Which solvable potential comes closest to the Lorentzian-screened Coulomb potential?

In the continuum in three dimensions, H = −½∇² + V(r) in atomic units, with V(r) = −1/(r(1 + 0.1r²)). With n radial nodes, bound the levels (n = 0, ℓ = 0) and (n = 1, ℓ = 0) by pointwise comparison with solvable potentials. Errors, in brackets, are relative to the binding energy.

Bounds are rounded outwards (lower ones down, upper ones up). Errors and the gap come from the printed numbers.

Let U be V plus the centrifugal term. If U − W ≥ c everywhere, min–max puts each level above c plus W's level, and U − W ≤ c puts it below. Each c is proved in interval arithmetic, for rounded parameters. Only some of the forms tried are listed. On each side the last is the best, leaving aside any that barely improves on a simpler one. Errors are measured from the middle of the node count's interval.

For n = 0, ℓ = 0, U = −1/(r(1 + 0.1r²)), and a validated node count gives −0.39344 < E < −0.39343.
- The Coulomb form, W = ½[s(s − 1)/r² − b/r], has the level ½[−b²/(2n + 2s)²]. With s = 1 and b = 2: W = −1/r and U − W ≥ 0, tightest at r = 0 and ∞. Adding ½[−(2/2)²] ≈ −0.5000 gives E ≥ −0.500 (27%).
- Kratzer, with s = 0.95 and b = 1.86: W = −0.02375/r² − 0.93/r and U − W ≥ 0, tightest at r ≈ 0.51 and ∞. Adding ½[−(1.86/1.9)²] ≈ −0.4792 gives E ≥ −0.480 (22%).
- The Eckart form, W = ½[s(s − 1)α²/sinh²(αr) − bα coth(αr)], has the level ½[−b²/(2n + 2s)² − α²(n + s)²] if b > 2α(n + s)². With α = 0.16, s = 1 and b = 2.14: W = −0.1712 coth(0.16r) and U − W ≥ 0.1692, tightest at r ≈ 0.89 and 20. Adding ½[−(2.14/2)² − 0.16²] ≈ −0.5853 gives E ≥ −0.417 (6.0%).
- Coulomb, with s = 1 and b = 2: W = −1/r and U − W ≤ 0.1582, tightest at r ≈ 3.2. Adding ½[−(2/2)²] ≈ −0.5000 gives E ≤ −0.341 (13%).
- Kratzer, with s = 1.04 and b = 2.23: W = 0.0208/r² − 1.115/r and U − W ≤ 0.1972, tightest at r ≈ 0.43 and 2.4. Adding ½[−(2.23/2.08)²] ≈ −0.5747 gives E ≤ −0.377 (4.2%).
- The trigonometric Rosen–Morse form, W = ½[s(s − 1)α²/sin²(αr) − bα cot(αr)], has the level ½[−b²/(2n + 2s)² + α²(n + s)²] inside a wall at π/α. With α = 0.3, s = 1.01 and b = 2.08: W = 0.0004545/sin²(0.3r) − 0.312 cot(0.3r) and U − W ≤ 0.09958, tightest at r ≈ 1.6. Adding ½[0.303² − (2.08/2.02)²] ≈ −0.48424 gives E ≤ −0.3846 (2.2%).
The gap is 8.2%. This is how far the two best curves lie from U:
r | 0.27 | 0.63 | 1.3 | 2.2 | 3.5
probability inside r | 2% | 15% | 52% | 85% | 98%
Eckart, below | 0.1193 | 0.0083 | 0.0077 | 0.0308 | 0.0394
trigonometric Rosen–Morse, above | 0.0025 | 0.0081 | 0.0017 | 0.0051 | 0.0496

For n = 1, ℓ = 0, U = −1/(r(1 + 0.1r²)), and a validated node count gives −0.006708 < E < −0.006707.
- Eckart, with α = 0.25, s = 1 and b = 2.42: W = −0.3025 coth(0.25r) and U − W ≥ 0.296895, tightest at r ≈ 1.9 and 8.0. Adding ½[−(2.42/4)² − 0.5²] ≈ −0.308013 gives E ≥ −0.01112 (66%).
- Eckart, with α = 0.23, s = 1.03 and b = 2.23: W = 0.000817305/sinh²(0.23r) − 0.25645 coth(0.23r) and U − W ≤ 0.256564, tightest at r ≈ 4.3 and ∞. Adding ½[−(2.23/4.06)² − 0.4669²] ≈ −0.259842 gives E ≤ −0.00327 (51%).

By these comparisons, the step from (n = 0, ℓ = 0) up to (n = 1, ℓ = 0) is between 0.373 and 0.414.